Two electrons and a fixed charge of 1.2: a two-sided bound from Temple's inequality, and the terms that raise the lower bound

Electrons 1 and 2 move around a fixed nucleus of charge 1.2. Their distances from it are a and b, and from each other u, and ∇ acts on the coordinates of both. E is the ground-state energy. In atomic units
  H = −∇²/2 + V, with V = −6/(5a) − 6/(5b) + 1/u.
The task is to bound E from both sides, without a basis set. Proved bounds are rounded outwards at each step, starting from unrounded values. The window and the final percentages come from the printed energies, and a number after “at most” is rounded up.

Use Hylleraas's coordinates s = a + b, t = a − b and u. Let p = ab, and let c = (a² + b² − u²)/(2ab) be the cosine of the angle at the nucleus. So V = 1/u − 6s/(5p), and the configurations are |t| ≤ u ≤ s. The lowest state is unique and has no nodes, so it is a function of s, t and u that is even in t. With Δ = ∇²,
  |∇s|² = 2, |∇t|² = 2, |∇u|² = 2, ∇s·∇t = 0, ∇s·∇u = s(1 − c)/u, ∇t·∇u = t(1 + c)/u, Δs = 2s/p, Δt = −2t/p, Δu = 4/u.

Let E₁ be the next level among states of this form, or the start of their continuum if there is none. On these states (H − E)(H − E₁) ≥ 0, as no level lies between. For a trial state with mean ⟨H⟩ < E₁ and variance σ² = ⟨H²⟩ − ⟨H⟩², that gives
  ⟨H⟩ − σ²/(E₁ − ⟨H⟩) ≤ E ≤ ⟨H⟩ (Temple's inequality).
E₁ may be replaced by a proved lower bound that is still above ⟨H⟩, but not by a variational estimate, which is too high. So first bound E₁ from below.

Leaving out the nonnegative term 1/u can only lower each level. What is left is K = −∇²/2 − 6/(5a) − 6/(5b). The two particles then move independently in hydrogen-like orbitals of energy −18/(25n²), and the two lowest states of this symmetry are 1s² and 1s2s. This proves E₁ ≥ −0.9.

To keep part of the repulsion, use Bazley's projection. For orthonormal states |i⟩ and the matrix U with entries ⟨i|u|j⟩, Cauchy–Schwarz gives 1/u ≥ Σ|i⟩(U⁻¹)ᵢⱼ⟨j|. Take the N lowest states of K. Then H is above an operator that is K + U⁻¹ on their span, and K on the rest.
  state | level of K | its row of U, up to the diagonal
  1s² | −36/25 | 1.8229
  1s2s | −9/10 | −0.5309, 5.1421
  1s3s | −4/5 | −0.2235, −1.5156, 11.3259
  1s4s | −153/200 | −0.1337, −0.6406, −3.1467, 20.0454
  1s5s | −468/625 | −0.0922, −0.3885, −1.2916, −5.3198, 31.2800
  1s6s | −37/50 | −0.0688, −0.2719, −0.7754, −2.1322, −8.0328, 45.0212
E₁ is at least the smaller of the N × N matrix's second eigenvalue and the first level of K that is left out.
  N | second eigenvalue | first level left out
  2 | −0.682 | −0.800
  3 | −0.727 | −0.765
  4 | −0.730 | −0.749
  5 | −0.730 | −0.740
  6 | −0.730 | −0.735
With the exact U, N = 6 proves E₁ ≥ −0.735.

The better of these is E₁ ≥ −0.735. Now take ψ = P exp(−S). For any function g,
  H(g exp(−S)) = (Wg + ∇S·∇g − Δg/2) exp(−S), with W = V + ΔS/2 − |∇S|²/2.
The variance is the mean square of Hψ/ψ − ⟨H⟩, the deviation of the local energy. Each round shows how much of it lies in a few regions, but chooses its term by scanning a fixed list of 30 terms for P and 1 for S. A constant in a denominator is tried at two values, and the better is used. Terms are ranked by the lower bound that they give. The best term, one of the next four, the one with the lowest ⟨H⟩ and a few drawn at random are shortlisted and optimized more thoroughly, and the best of them is kept. A large variational calculation, which is no part of the proof, is done first to set the regions and the constants, to measure gains and to judge when to stop.
The tables below are only computed. Those of the shortlists use unrounded values, and leave out near-ties with the best. For each state that is kept, P is optimized again after S is rounded, and ⟨H⟩ and σ² are enclosed by quadrature with rigorous error bounds.

Start with S = 0.9s and P = 1. The local energy is
  W = 1/u − 0.81 − 0.3s/p,
so its mean and variance follow from those of its terms, which are shown rounded:
  term | mean | covariances with the terms so far
  1/u | 0.5625 | 0.2236
  s/p | 1.800 | 0.2025, 1.620
Then ⟨H⟩ ≈ −0.78750 and σ² ≤ 0.248. Temple's correction is at most 0.248/0.0524 ≤ 4.74, which proves −5.53 ≤ E ≤ −0.7874.

Round 1. Of six regions, which may overlap, those with the most variance are:
  region | probability | share of σ² | mean deviation there
  u < 1.2 | 14% | 66% | 0.5
  s < 2 | 16% | 49% | 0.02
  c > 0.8 | 10% | 57% | 0.6
With S = αs, some shortlisted terms for P have these values of ∇S·∇g − Δg/2:
  g = t²/s: −2/s − 2t²/s³ + 3t²/(sp) − 2αt²/s²
  g = t²/(10 + s): −2/(10 + s) + 2t²/(p(10 + s)) + st²/(p(10 + s)²) − 2αt²/(10 + s)² − 2t²/(10 + s)³
  g = u: αs(1 − c)/u − 2/u
  g = u²/s: −4/s − 2u²/s³ + u²/(sp) − 2c/s + 2α − 2αu²/s² − 2αc
With all the parameters optimized again for each shortlisted term:
  term | its coefficient | ⟨H⟩ | σ² | lower bound
  t²/s in P | 0.33 | −0.8119 | 0.0841 | −1.91
  t²/(10 + s) in P | 2.3 | −0.8070 | 0.0553 | −1.576
  u in P | 0.47 | −0.8170 | 0.0211 | −1.075
  u²/s in P | 0.32 | −0.8227 | 0.0708 | −1.630
Keep u in P, although u²/s in P gives a lower ⟨H⟩. Rounded, S = 1.14s and P = 1 + 0.5u.
Then ⟨H⟩ ≈ −0.81790 and σ² ≤ 0.0217. Temple's correction is at most 0.0217/0.0828 ≤ 0.263, which proves −1.081 ≤ E ≤ −0.8178.

Round 2. Of six regions, which may overlap, those with the most variance are:
  region | probability | share of σ² | mean deviation there
  u < 1.2 | 12% | 19% | 0.03
  min(a, b) < 0.4 | 9% | 36% | −0.12
  s < 2 | 18% | 39% | 0.09
With S = αs, some shortlisted terms for P have these values of ∇S·∇g − Δg/2:
  g = st⁴: −12st² + 3st⁴/p + 2αt⁴
  g = t²: 2t²/p − 2
  g = u²: 2αs(1 − c) − 6
  g = u⁴: 4αsu²(1 − c) − 20u²
  g = t²/(2 + u): −2/(2 + u) + 2t²/(p(2 + u)) + 2t²(2 + c)/(u(2 + u)²) + αst²(c − 1)/(u(2 + u)²) − 2t²/(2 + u)³
  g = u³/s²: −6u(1 + c)/s² − 6u³/s⁴ + 2u³/(s²p) + 3αu(1 − c)/s − 4αu³/s³
With all the parameters optimized again for each shortlisted term:
  term | its coefficient | ⟨H⟩ | σ² | lower bound
  st⁴ in P | 0.00042 | −0.82169 | 0.0201 | −1.053
  t² in P | 0.11 | −0.83996 | 0.00405 | −0.8786
  u² in P | no gain (meaning under about 1% of what is left to gain)
  u⁴ in P | 0.00062 | −0.81906 | 0.0210 | −1.069
  t²/(2 + u) in P | 0.39 | −0.83692 | 0.00310 | −0.8674
  t²/(10 + s) in P | 1.3 | −0.83882 | 0.00445 | −0.8817
  u³/s² in P | no gain
Keep t²/(2 + u) in P, although t² in P gives a lower ⟨H⟩. Rounded, S = 1.04s and P = 1 + 0.4u + 0.4t²/(2 + u).
Then ⟨H⟩ ≈ −0.83702 and σ² ≤ 0.00315. Temple's correction is at most 0.00315/0.102 ≤ 0.0309, which proves −0.8680 ≤ E ≤ −0.8370.

Round 3. Of six regions, which may overlap, those with the most variance are:
  region | probability | share of σ² | mean deviation there
  u < 1.2 | 9% | 38% | −0.02
  min(a, b) < 0.4 | 9% | 37% | within ±0.005
  s < 2 | 13% | 39% | 0.003
With S = αs, some shortlisted terms for P have these values of ∇S·∇g − Δg/2:
  g = st²: −2s + st²/p + 2αt²
  g = s: 2α − s/p
With all the parameters optimized again for each shortlisted term:
  term | its coefficient | ⟨H⟩ | σ² | lower bound
  u³/s² in P | −0.028 | −0.83622 | 0.00261 | −0.8620
  st² in P | 0.012 | −0.83992 | 0.00223 | −0.8612
  t² in P | 0.027 | −0.83818 | 0.00286 | −0.8659
  s in P | −0.050 | −0.83788 | 0.00269 | −0.8640
  u²/s in P | −0.055 | −0.83609 | 0.00246 | −0.8604
Keep u²/s in P, although st² in P gives a lower ⟨H⟩. Rounded, S = 1.05s and P = 1 + 0.46u + 0.4t²/(2 + u) − 0.05u²/s.
Then ⟨H⟩ ≈ −0.83647 and σ² ≤ 0.00246. Temple's correction is at most 0.00246/0.101 ≤ 0.0244, which proves −0.8609 ≤ E ≤ −0.8364.

Round 4. Of six regions, which may overlap, those with the most variance are:
  region | probability | share of σ² | mean deviation there
  u < 1.2 | 10% | 26% | −0.012
  min(a, b) < 0.4 | 9% | 40% | −0.02
  s < 2 | 14% | 30% | 0.008
With S = αs, some shortlisted terms for P have these values of ∇S·∇g − Δg/2:
  g = t²/(5 + u): −2/(5 + u) + 2t²/(p(5 + u)) + 2t²(2 + c)/(u(5 + u)²) + αst²(c − 1)/(u(5 + u)²) − 2t²/(5 + u)³
  g = t⁴: 4t⁴/p − 12t²
With all the parameters optimized again for each shortlisted term:
  term | its coefficient | ⟨H⟩ | σ² | lower bound
  t²/(5 + u) in P | 0.46 | −0.83718 | 0.00222 | −0.8589
  u⁴ in P | 0.00019 | −0.83654 | 0.00237 | −0.8599
  t⁴ in P | 0.00046 | −0.83692 | 0.00227 | −0.8592
  st² in P | 0.010 | −0.83903 | 0.00175 | −0.8558
  1/(3 + 0.5s + 0.5t) + 1/(3 + 0.5s − 0.5t) in P | 1.1 | −0.83729 | 0.00195 | −0.8564
Keep st² in P. Rounded, S = 1.05s and P = 1 + 0.46u + 0.35t²/(2 + u) − 0.05u²/s + 0.01st².
Then ⟨H⟩ ≈ −0.83916 and σ² ≤ 0.00175. Temple's correction is at most 0.00175/0.104 ≤ 0.0169, which proves −0.8561 ≤ E ≤ −0.8391.

Round 5. Of six regions, which may overlap, those with the most variance are:
  region | probability | share of σ² | mean deviation there
  u < 1.2 | 9% | 40% | −0.018
  min(a, b) < 0.4 | 9% | 47% | −0.005
  s < 2 | 13% | 43% | 0.003
With S = αs, some shortlisted terms for P have these values of ∇S·∇g − Δg/2:
  g = su: s(c − 3)/u − su/p + αs²(1 − c)/u + 2αu
  g = s³: −6s − 3s³/p + 6αs²
  g = t²u/s: −3t²(1 + c)/(su) − 2u/s − 2t²u/s³ + 3t²u/(sp) − 2αt²u/s² + αt²(1 − c)/u
With all the parameters optimized again for each shortlisted term:
  term | its coefficient | ⟨H⟩ | σ² | lower bound
  t² in P | no gain
  1/(1 + 0.5s + 0.5t) + 1/(1 + 0.5s − 0.5t) in P | 0.19 | −0.84097 | 7.28×10⁻⁴ | −0.8478
  su in P | 0.024 | −0.83975 | 0.00137 | −0.8528
  s³ in P | 0.0031 | −0.84060 | 0.00114 | −0.8514
  t²u/s in P | 0.0053 | −0.83919 | 0.00171 | −0.8556
Keep 1/(1 + 0.5s + 0.5t) + 1/(1 + 0.5s − 0.5t) in P. Rounded, S = 1.03s and P = 1 + 0.58u + 0.3t²/(2 + u) − 0.08u²/s + 0.02st² + 0.2(1/(1 + 0.5s + 0.5t) + 1/(1 + 0.5s − 0.5t)).
Then ⟨H⟩ ≈ −0.841003 and σ² ≤ 7.38×10⁻⁴. Temple's correction is at most 7.38×10⁻⁴/0.106 ≤ 0.00697, which proves −0.84798 ≤ E ≤ −0.84100.
Only five rounds were planned, so stop here.

The window is 0.0070 wide, at most 5.8% of the binding energy below the continuum at −0.72. The large variational calculation gives E ≈ −0.84228 and E₁ ≤ −0.721 (computed). So 82% of the window lies below E, and a better bound on E₁ could cut Temple's correction by at most 12%.